Positive kernels for the spin-½ chain with Ising couplings 4/(r + 1)², a transverse field and short-range Ising bonds

Each site n ∈ ℤ has a spin Sₙ of length ½ (ħ = 1), and

H = Σₙ Σᵣ J(r) SˣₙSˣₙ₊ᵣ + Σₙ [−0.75 Sᶻₙ − 1.5 SˣₙSˣₙ₊₁],

with J(r) = 4/(r + 1)² for every r ≥ 1. Bound the ground-state energy per site, e, with no cut-off on the range.

Bounds are rounded outwards (lower ones down, upper ones up), and each term of a lower bound, such as the self-energy, is rounded down. Gaps and percentages come from the printed numbers.

For a block of ℓ adjacent spins with total spin T, let Q(ℓ) = (Tˣ)² ≥ 0. Summed over positions, it holds each pair at distance r < ℓ with weight 2(ℓ − r), and each (Sˣₙ)² with weight ℓ. Since J = 1, 4/9, 1/4, 4/25, 1/9, 4/49, … is convex, the numbers a(ℓ) = [J(ℓ − 1) − 2J(ℓ) + J(ℓ + 1)]/2 are positive: a(4) = 37/1800, a(5) ≈ 0.00971, a(6) ≈ 0.00517, a(7) ≈ 0.00301, …. Per site, the sum of a(ℓ)Q(ℓ) over ℓ ≥ 4 is ½G(0) (Sˣₙ)² + Σᵣ G(r) SˣₙSˣₙ₊ᵣ, where G equals J for r ≥ 3 and continues inwards along a straight line, G(2) = 17/50, G(1) = 43/100 and G(0) = 13/25. G is called a positive kernel because this operator is nonnegative. Odd blocks have half-integer spin and Q ≥ 1/4, so it is even at least (1/4)[a(5) + a(7) + …] ≥ 0.0038.

Taking that operator out of H leaves J − G = 57/100 at r = 1 and 47/450 at r = 2, the short-range terms, and the self-energy −(13/50) (Sˣₙ)² = −13/200. Apart from that constant, this is the sum of the translates of

K = −(93/200) (Sˣ₁Sˣ₂ + Sˣ₂Sˣ₃) + (47/450) Sˣ₁Sˣ₃ − (1/4) (Sᶻ₁ + Sᶻ₂ + Sᶻ₃),

and so at least K's lowest level per site. The sectors of K begin at −0.4230 for even parity of the number of steps down from all spins up and −0.291 for odd. So e ≥ −0.423 − 0.065 + 0.0038 = −0.4842.

A matrix-product state of bond dimension 24, with blocks of over 49 spins bounded piecewise by Cauchy–Schwarz, gives e ≤ −0.393. It has ⟨Q(4)⟩ = 1.07, ⟨Q(5)⟩ = 1.24, ⟨Q(6)⟩ = 1.41, ⟨Q(7)⟩ = 1.59 and ⟨Q(12)⟩ = 2.49. Its Σ a(ℓ)[⟨Q(ℓ)⟩ − min Q(ℓ)] over 4 ≤ ℓ ≤ 49 is 0.0579, which is 63% of the gap from −0.393 down to −0.4842.

Using only blocks with ℓ ≥ 6 gives G(0), …, G(4) ≈ 0.2585, 0.2290, 0.1995, 0.1701, 0.1406, so J − G ≈ 0.7710, 0.2449, 0.0799, 0.0194. Sharing each remaining term unevenly among its copies on five spins gives

K = −0.12 Sˣ₁Sˣ₂ − 0.2445 Sˣ₂Sˣ₃ − 0.2445 Sˣ₃Sˣ₄ − 0.12 Sˣ₄Sˣ₅ + 0.08 Sˣ₁Sˣ₃ + 0.0849 Sˣ₂Sˣ₄ + 0.08 Sˣ₃Sˣ₅ + 0.03995 Sˣ₁Sˣ₄ + 0.03995 Sˣ₂Sˣ₅ + 0.0194 Sˣ₁Sˣ₅ − 0.04 Sᶻ₁ − 0.22 Sᶻ₂ − 0.23 Sᶻ₃ − 0.22 Sᶻ₄ − 0.04 Sᶻ₅.

The sectors of K begin at −0.40002 for even parity and −0.370 for odd. So e ≥ −0.4001 − 0.0324 (self-energy) + 0.0014 (odd blocks) − 0.0001 (rounding of the couplings) = −0.4312.

Below, couplings that fit in a cluster are bounded by minimizing over density matrices with equal left and right marginals. The longer ones are each set to their least value, −0.25 J(r), or absorbed in a kernel that equals J at those distances. It is the straight line, or an optimized one that may hold any squares of weighted sums of 25 adjacent spins and reweight the odd blocks. A gap is the distance to −0.393 as a fraction of |e| ≈ 0.393.

spins | ΣJ beyond the cluster | bond by bond | gap | straight line | gap | optimized | gap | its time
3 | 1.1 | −0.687 | 75% | −0.472 | 20% | −0.453 | 15% | 0.1 s
4 | 0.89 | −0.629 | 60% | −0.444 | 13% | −0.431 | 9.7% | 0.1 s
5 | 0.73 | −0.590 | 50% | −0.429 | 9.2% | −0.421 | 7.1% | 0.1 s
6 | 0.61 | −0.561 | 43% | −0.421 | 7.1% | −0.415 | 5.6% | 0.2 s
7 | 0.53 | −0.538 | 37% | −0.416 | 5.9% | −0.411 | 4.6% | 1 s

Altogether −0.411 ≤ e ≤ −0.393. The lower bound comes from the table's optimized entry for seven spins, by a separate certificate that is not printed. On seven spins the optimized kernel leaves a gap of 0.018, 8.1 times smaller than the 0.145 from bounding far bonds one by one. The kernels there, and the uncertified means of SˣₙSˣₙ₊ᵣ, are:

r | J | straight-line G | optimized G | mean with the optimized G | in the trial state
0 | – | 0.154 | 0.116 | – | –
1 | 1.0 | 0.141 | 0.091 | 0.043 | 0.039
2 | 0.44 | 0.128 | 0.088 | −0.023 | −0.026
3 | 0.25 | 0.115 | 0.087 | −0.041 | −0.032
4 | 0.16 | 0.102 | 0.083 | −0.041 | −0.018
5 | 0.11 | 0.089 | 0.072 | −0.024 | −0.004
6 | 0.082 | 0.076 | 0.059 | 0.039 | 0.002